Ternary alloy on the honeycomb lattice: how to share the energy among clusters

The infinite honeycomb lattice consists of the integer points (x, y) with x − y not divisible by 3, with metric R² = x² + xy + y². Each site holds an atom X, Y or Z. An X or Y has the energy −μ, and a pair of them has V, labelled by its symmetry class and species. Z has no energy.

class | R² | example | pairs per site
1 | 1 | (1,0) to (0,1) | 3/2

Bound the ground-state energy per site, E₀, for (V₁_XX, V₁_YY, V₁_XY, μ_X, μ_Y) = (5, 2, 2, 2, 2), (6, 6, 3, 5, 4) and (6, 1, −4, 4, 3).

With θ and P the fractions of sites and of ordered pairs that hold those species, the energy per site is E = (3/2)V₁_XX P₁_XX + (3/2)V₁_YY P₁_YY + 3V₁_XY P₁_XY − μ_X θ_X − μ_Y θ_Y. If a cluster's energy ε averages to E over its symmetry images, then E₀ ≥ min ε. Equal shares divide each coefficient by the number of such terms in the cluster. Optimized shares, from a linear program, move weight between terms that are congruent under the lattice's symmetries. Consistent marginals also allow differences of congruent products that are not in H, which average to zero too. Every bound is checked exactly on all states. The clusters need not be nested, and a site's letter also stands for its value.

sites | cluster | terms in θ_X, θ_Y, P₁_XX, P₁_YY, P₁_XY | states up to symmetry
2 | a (1,0), b (0,1) | 2, 2, 1, 1, 2 | 6
4 | a (1,−1), b (1,0), c (2,0), d (0,1) | 4, 4, 3, 3, 6 | 30
6 | a (1,0), b (2,0), c (0,1), d (2,1), e (0,2), f (1,2) | 6, 6, 6, 6, 12 | 92

The 2-site cluster can be checked by hand. The table below lists its states up to symmetry, with their sums of the terms in θ_X, θ_Y, P₁_XX, P₁_YY, P₁_XY, and their energies.
For (5, 2, 2, 2, 2), equal shares for (θ_X, θ_Y, P₁_XX, P₁_YY, P₁_XY) are (−1, −1, 15/2, 3, 3), which gives ε₁ ≥ −1.
For (6, 6, 3, 5, 4), equal shares are (−5/2, −2, 9, 9, 9/2), which gives ε₂ ≥ −5/2.
For (6, 1, −4, 4, 3), equal shares are (−2, −3/2, 9, 3/2, −6), which gives ε₃ ≥ −19/2.

ab | sums of its terms | 2ε₁ | 2ε₂ | 2ε₃
ZZ | 0, 0, 0, 0, 0 | 0 | 0 | 0
ZX | 1, 0, 0, 0, 0 | −2 | −5 | −4
ZY | 0, 1, 0, 0, 0 | −2 | −4 | −3
XX | 2, 0, 1, 0, 0 | 11 | 8 | 10
XY | 1, 1, 0, 0, 1 | 2 | 0 | −19
YY | 0, 2, 0, 1, 0 | 2 | 10 | −3

For (5, 2, 2, 2, 2), take species Y where x − y ≡ 2 mod 3; otherwise species Z (2-site cell). Its moments (θ_X, θ_Y, P₁_XX, P₁_YY, P₁_XY) are (0, 1/2, 0, 0, 0), so E₀ ≤ −1. The table gives a lowest state of each cluster under equal shares, and its lower bounds. Gaps, in brackets, are relative to the ordering energy (a uniformly random configuration’s energy minus this one’s), 1/2 + 1 = 3/2. Consistent marginals gain nothing over optimized shares on these clusters. An entry “same” repeats the bound to its left.

sites | lowest state | equal | optimized
2 | ZX | −1 | same
4 | XZXX | −3/2 (33%) | −1
6 | ZXXZZX | −1 | same

So E₀ = −1. On 4 sites equal shares pick XZXX, which, averaged over the cluster's symmetries, gives ⟨bˣ⟩ = 0 but ⟨aˣ⟩ = 1 (aˣ is 1 if a holds X, and otherwise 0), although these are congruent.

For (6, 6, 3, 5, 4), take species X where x − y ≡ 2 mod 3; otherwise species Z (2-site cell). Its moments are (1/2, 0, 0, 0, 0), so E₀ ≤ −5/2. Gaps, in brackets, are relative to the ordering energy, 5/2. Consistent marginals gain nothing over optimized shares on these clusters.

sites | lowest state | equal | optimized
2 | ZX | −5/2 | same
4 | XZXX | −15/4 (50%) | −5/2
6 | ZXXZZX | −5/2 | same

So E₀ = −5/2.

For (6, 1, −4, 4, 3), take species Y where x − y ≡ 2 mod 3; otherwise species X (2-site cell). Its moments are (1/2, 1/2, 0, 0, 1/2), so E₀ ≤ −19/2. Gaps, in brackets, are relative to the ordering energy, −5/2 + 19/2 = 7. Consistent marginals gain nothing over optimized shares on these clusters.

sites | lowest state | equal | optimized
2 | XY | −19/2 | same
4 | XYXX | −39/4 (3.6%) | −19/2
6 | XYYXXY | −19/2 | same

So E₀ = −19/2. On 4 sites equal shares pick XYXX, which gives ⟨aˣbʸ⟩ = 1 but ⟨aʸbˣ⟩ = 0.

The linear programs for the two largest clusters took 0.05 s on 4 sites and 0.04 s on 6 sites.